Bounds on the charge gap of a C₁₄H₁₂ hydrocarbon with two hexagons in the Hubbard model

The molecule is C₁₄H₁₂, with the SMILES C=Cc1cccc(-c2ccccc2)c1. Its 14 carbons, numbered in that order, have one π orbital each, and the 15 bonds are 1–2–…–13, 3–14, 7–14 and 8–13. The Hamiltonian is H = −t Σ hᵢⱼ + U Σ nᵢ↑nᵢ↓, where hᵢⱼ = Σσ (c†ᵢσ cⱼσ + h.c.) hops along a bond. Here t = 1 and U = 4, so energies are in units of t.

E(N) is the lowest energy of this finite lattice model with N π electrons and any spin. We bound Δ = E(15) + E(13) − 2E(14), the model's ionization energy less its electron affinity.

Bounds are rounded outwards (lower ones down, upper ones up). Differences and percentages come from the printed numbers.

The Hückel levels are ±2.3143, ±1.9864, ±1.5017, ±1.2151, ±1, ±0.7500 and ±0.6358, so 14 free electrons close a shell below a gap of 1.2716. Atom by atom, the frontier orbitals are (0.50, 0.32, −0.30, −0.40, 0.04, 0.43, 0.23, −0.18, −0.17, 0.07, 0.22, 0.07, −0.17, −0.10) at −0.6358 and (0.50, −0.32, −0.30, 0.40, 0.04, −0.43, 0.23, 0.18, −0.17, −0.07, 0.22, −0.07, −0.17, 0.10) at 0.6358. The graph is bipartite, so particle–hole symmetry gives E(15) = E(13) + 4.

energy | N = 13 | N = 14 | N = 15 | second difference
free electrons | −18.1708 | −18.8066 | −18.1708 | 1.2716
least interaction energy | 0 | 0 | 4 | 4
best determinant found (upper bounds) | −7.829 | −6.970 | −3.829 | 2.282
matrix-product state (upper bounds) | −9.770 | −8.734 | −5.770 | 1.928

To prove Δ > 0, lower bounds on E(13) and E(15) must add up to more than 2×(−8.734) = −17.468. For each N we minimize ⟨H⟩ over moments for which ⟨A†B⟩ is a positive semidefinite matrix and ⟨A†(Σnᵢ − N)⟩ = 0, averaging over the symmetry (9↔13, 10↔12), and verify the dual solution in interval arithmetic. For N = 13 and 15 every multiplet has a member with total Sᶻ = ½, so that is fixed too. Rung 0 draws A and B from 1, cᵢσ, nᵢ, nᵢ↑nᵢ↓, cᵢ↑cᵢ↓ and the spins Sᵢ, and each later rung adds a family, all together with adjoints, spin-rotated images and i ↔ j.

rung | added | most moments | seconds | E(13) ≥ | E(14) ≥ | E(15) ≥ | Δ ≥ | Δ ≤
0 | – | 927 | 2.1 | −18.171 | −18.807 | −14.171 | −14.874 | 22.074
1 | nᵢ↓cᵢ↑ on the 14 atoms | 1337 | 3.2 | −11.334 | −9.945 | −7.334 | −1.200 | 4.350
2 | Sᶻᵢcⱼ↑ + S⁻ᵢcⱼ↓ on the 15 bonds | 2931 | 22 | −10.626 | −9.316 | −6.626 | 0.216 | 3.092

Rung 2 is the first to prove Δ > 0. By the last, 14 electrons are favoured over both 13 and 15 for every chemical potential between −8.734 + 10.626 = 1.892 and −6.626 + 8.734 = 2.108. The last brackets on the three energies are 0.856, 0.582 and 0.856 wide, which makes that on Δ 2.876 wide, or 149% of the trial states' |Δ|.

Rung 2 gives these bounds when it is told less about the sector.

rung 2 with | E(13) ≥ | E(14) ≥ | E(15) ≥ | Δ ≥ | Δ ≤
no condition on Sᶻ | −10.680 | −9.316 | −6.680 | 0.108 | 3.092
only ⟨Σnᵢ⟩ = N | −10.680 | −9.316 | −6.680 | 0.108 | 3.092

These are some of the last rung's uncertified moments, with the symmetry-averaged trial states' in brackets.

moment | N = 13 | N = 14 | N = 15
⟨n₁⟩ | 0.961 (0.972) | 1.000 (1.000) | 1.039 (1.028)
⟨n₂⟩ | 0.946 (0.969) | 1.000 (1.000) | 1.054 (1.031)
⟨n₃⟩ | 0.909 (0.922) | 1.000 (1.000) | 1.091 (1.078)
⟨n₄⟩ | 0.921 (0.901) | 1.000 (1.000) | 1.079 (1.099)
⟨n₅⟩ | 0.931 (0.947) | 1.000 (1.000) | 1.069 (1.053)
⟨n₆⟩ | 0.921 (0.905) | 1.000 (1.000) | 1.079 (1.095)
⟨n₇⟩ | 0.910 (0.866) | 1.000 (1.000) | 1.090 (1.134)
Σ⟨nᵢ↑nᵢ↓⟩ | 1.072 (1.274) | 1.423 (1.562) | 2.072 (2.274)

For other values of U rung 2 gives:

U | E(13) | E(14) | E(15) | Δ ≥ | trial Δ | Δ ≤
1 | [−15.523, −15.397] | [−15.616, −15.550] | [−14.523, −14.397] | 1.054 | 1.306 | 1.438
2 | [−13.450, −13.084] | [−13.005, −12.787] | [−11.450, −11.084] | 0.674 | 1.406 | 1.842
8 | [−7.811, −6.574] | [−5.610, −4.905] | [0.189, 1.426] | 2.188 | 4.662 | 6.072
16 | [−5.720, −4.517] | [−2.995, −2.542] | [10.280, 11.483] | 9.644 | 12.050 | 12.956